Local energies for the transverse-field Ising model on a wheel with five spokes

The bonds ⟨ij⟩ are 1–2, 1–5, 1–6, 2–3, 2–6, 3–4, 3–6, 4–5, 4–6, 5–6. With Pauli matrices, H = Σ J ZᵢZⱼ − Σ h Xᵢ. Enclose the lowest eigenvalue E₀ for
  (a) J = 1 on 1–2, 1–5, 2–3, 3–4, 4–5 and 2 elsewhere; h = 2
  (b) J = 1; h = 4
  (c) J = −1; h = 2 on site 6 and 4 elsewhere

Bounds are rounded outwards (lower ones down, upper ones up). Percentages come from the rounded numbers as printed.

(a) No off-diagonal element is positive, so by Perron–Frobenius some ground state is nonnegative and has every symmetry. Up to the site permutations (1 2 3 4 5) and (1 2)(3 5), and flipping all spins, the amplitudes (with their weights) are ψ₁ on ↑↑↑↑↑↑ (2), ψ₂ on ↓↑↑↑↑↑ (10), ψ₃ on ↑↑↑↑↑↓ (2), ψ₄ on ↓↓↑↑↑↑ (10), ψ₅ on ↓↑↓↑↑↑ (10), ψ₆ on ↓↑↑↑↑↓ (10), ψ₇ on ↓↓↓↑↑↑ (10), ψ₈ on ↓↓↑↓↑↑ (10). The weight w counts the configurations that share an amplitude. H is symmetric for the squared norm Σ wψ², and ⟨H⟩ = Σ wψ(Hψ)/Σ wψ². On the amplitudes, H acts as
  (Hψ)₁ = 15ψ₁ − 10ψ₂ − 2ψ₃
  (Hψ)₂ = −2ψ₁ + 7ψ₂ − 4ψ₄ − 4ψ₅ − 2ψ₆
  (Hψ)₃ = −2ψ₁ − 5ψ₃ − 10ψ₆
  (Hψ)₄ = −4ψ₂ + 3ψ₄ − 6ψ₇ − 2ψ₈
  (Hψ)₅ = −4ψ₂ − ψ₅ − 2ψ₇ − 6ψ₈
  (Hψ)₆ = −2ψ₂ − 2ψ₃ − 5ψ₆ − 4ψ₇ − 4ψ₈
  (Hψ)₇ = −6ψ₄ − 2ψ₅ − 4ψ₆ − ψ₇
  (Hψ)₈ = −2ψ₄ − 6ψ₅ − 4ψ₆ − 5ψ₈
The row sums are 3, −5, −17, −9, −13, −17, −13, −17, so E₀ ≥ −17 (Gershgorin).

For any positive ψ, the lowest level is a weighted average of the entry-by-entry ratios Hψ/ψ, as the overlap of ψ with that nonnegative ground state shows. So the least ratio is a lower bound (Barta), while ⟨H⟩ is an upper bound. ψ = (2, 2, 6, 2, 4, 5, 3, 5) gives Hψ = (−2, −24, −84, −30, −48, −73, −43, −73), with ratios of about −1, −12, −14, −15, −12, −14.6, −14.33, −14.6. The least gives E₀ ≥ −15, and ⟨H⟩ = (−8 − 480 − 1008 − 600 − 1920 − 3650 − 1290 − 3650)/(8 + 40 + 72 + 40 + 160 + 250 + 90 + 250) = −6303/455 ≤ −13.8527.

ψ = (3, 5, 18, 7, 10, 16, 10, 15) gives Hψ = (−41, −71, −256, −89, −140, −226, −136, −213), with ratios of about −13.67, −14.2, −14.22, −12.71, −14, −14.125, −13.6, −14.2. The least gives E₀ ≥ −128/9 ≥ −14.2223, and ⟨H⟩ = (−246 − 3550 − 9216 − 6230 − 14000 − 36160 − 13600 − 31950)/(18 + 250 + 648 + 490 + 1000 + 2560 + 1000 + 2250) ≤ −13.9912.

Hence −14.2223 ≤ E₀ ≤ −13.9912, a gap of 2.6% of the trial energy's depth below the best unsymmetrized configuration (at −5). Numerically (uncertified) E₀ ≈ −14.0040, so the lower bound has 94% of the slack.

(b) Now
  (Hψ)₁ = 10ψ₁ − 20ψ₂ − 4ψ₃
  (Hψ)₂ = −4ψ₁ + 4ψ₂ − 8ψ₄ − 8ψ₅ − 4ψ₆
  (Hψ)₃ = −4ψ₁ − 20ψ₆
  (Hψ)₄ = −8ψ₂ + 2ψ₄ − 12ψ₇ − 4ψ₈
  (Hψ)₅ = −8ψ₂ − 2ψ₅ − 4ψ₇ − 12ψ₈
  (Hψ)₆ = −4ψ₂ − 4ψ₃ − 2ψ₆ − 8ψ₇ − 8ψ₈
  (Hψ)₇ = −12ψ₄ − 4ψ₅ − 8ψ₆
  (Hψ)₈ = −4ψ₄ − 12ψ₅ − 8ψ₆ − 4ψ₈
The row sums are −14, −20, −24, −22, −26, −26, −24, −28, so E₀ ≥ −28.

ψ = (10, 13, 17, 14, 18, 18, 16, 20) gives Hψ = (−228, −316, −400, −348, −444, −444, −384, −496), with ratios of about −22.8, −24.31, −23.53, −24.86, −24.67, −24.67, −24, −24.8. The least gives E₀ ≥ −174/7 ≥ −24.8572, and ⟨H⟩ = (−4560 − 41080 − 13600 − 48720 − 79920 − 79920 − 61440 − 99200)/(200 + 1690 + 578 + 1960 + 3240 + 3240 + 2560 + 4000) ≤ −24.5271.

ψ = (40, 55, 70, 60, 78, 77, 67, 87) gives Hψ = (−980, −1352, −1700, −1472, −1908, −1886, −1648, −2140), with ratios of about −24.5, −24.58, −24.29, −24.53, −24.46, −24.49, −24.60, −24.60. The least gives E₀ ≥ −2140/87 ≥ −24.5978, and ⟨H⟩ = (−78400 − 743600 − 238000 − 883200 − 1488240 − 1452220 − 1104160 − 1861800)/(3200 + 30250 + 9800 + 36000 + 60840 + 59290 + 44890 + 75690) ≤ −24.5331.

Hence −24.5978 ≤ E₀ ≤ −24.5331, a gap of 0.32% of the trial energy's depth below the best unsymmetrized configuration (at −4). Numerically E₀ ≈ −24.5333, so the lower bound has over 99% of the slack.

(c) Now
  (Hψ)₁ = −10ψ₁ − 20ψ₂ − 2ψ₃
  (Hψ)₂ = −4ψ₁ − 4ψ₂ − 8ψ₄ − 8ψ₅ − 2ψ₆
  (Hψ)₃ = −2ψ₁ − 20ψ₆
  (Hψ)₄ = −8ψ₂ − 2ψ₄ − 10ψ₇ − 4ψ₈
  (Hψ)₅ = −8ψ₂ + 2ψ₅ − 4ψ₇ − 10ψ₈
  (Hψ)₆ = −2ψ₂ − 4ψ₃ + 2ψ₆ − 8ψ₇ − 8ψ₈
  (Hψ)₇ = −10ψ₄ − 4ψ₅ − 8ψ₆
  (Hψ)₈ = −4ψ₄ − 10ψ₅ − 8ψ₆ + 4ψ₈
The row sums are −32, −26, −22, −24, −20, −20, −22, −18, so E₀ ≥ −32.

ψ = (6, 4, 3, 4, 3, 3, 3, 3) gives Hψ = (−146, −102, −72, −82, −68, −62, −76, −58), with ratios of about −24.33, −25.5, −24, −20.5, −22.67, −20.67, −25.33, −19.33. The least gives E₀ ≥ −51/2 = −25.5, and ⟨H⟩ = (−1752 − 4080 − 432 − 3280 − 2040 − 1860 − 2280 − 1740)/(72 + 160 + 18 + 160 + 90 + 90 + 90 + 90) = −8732/385 ≤ −22.6805.

ψ = (19, 12, 8, 10, 8, 7, 8, 7) gives Hψ = (−446, −282, −178, −224, −182, −162, −188, −148), with ratios of about −23.47, −23.5, −22.25, −22.4, −22.75, −23.14, −23.5, −21.14. The least gives E₀ ≥ −47/2 = −23.5, and ⟨H⟩ = (−16948 − 33840 − 2848 − 22400 − 14560 − 11340 − 15040 − 10360)/(722 + 1440 + 128 + 1000 + 640 + 490 + 640 + 490) ≤ −22.9434.

Hence −23.5 ≤ E₀ ≤ −22.9434, a gap of 4.3% of the trial energy's depth below the best unsymmetrized configuration (at −10). Numerically E₀ ≈ −22.9705, so the lower bound has 95% of the slack.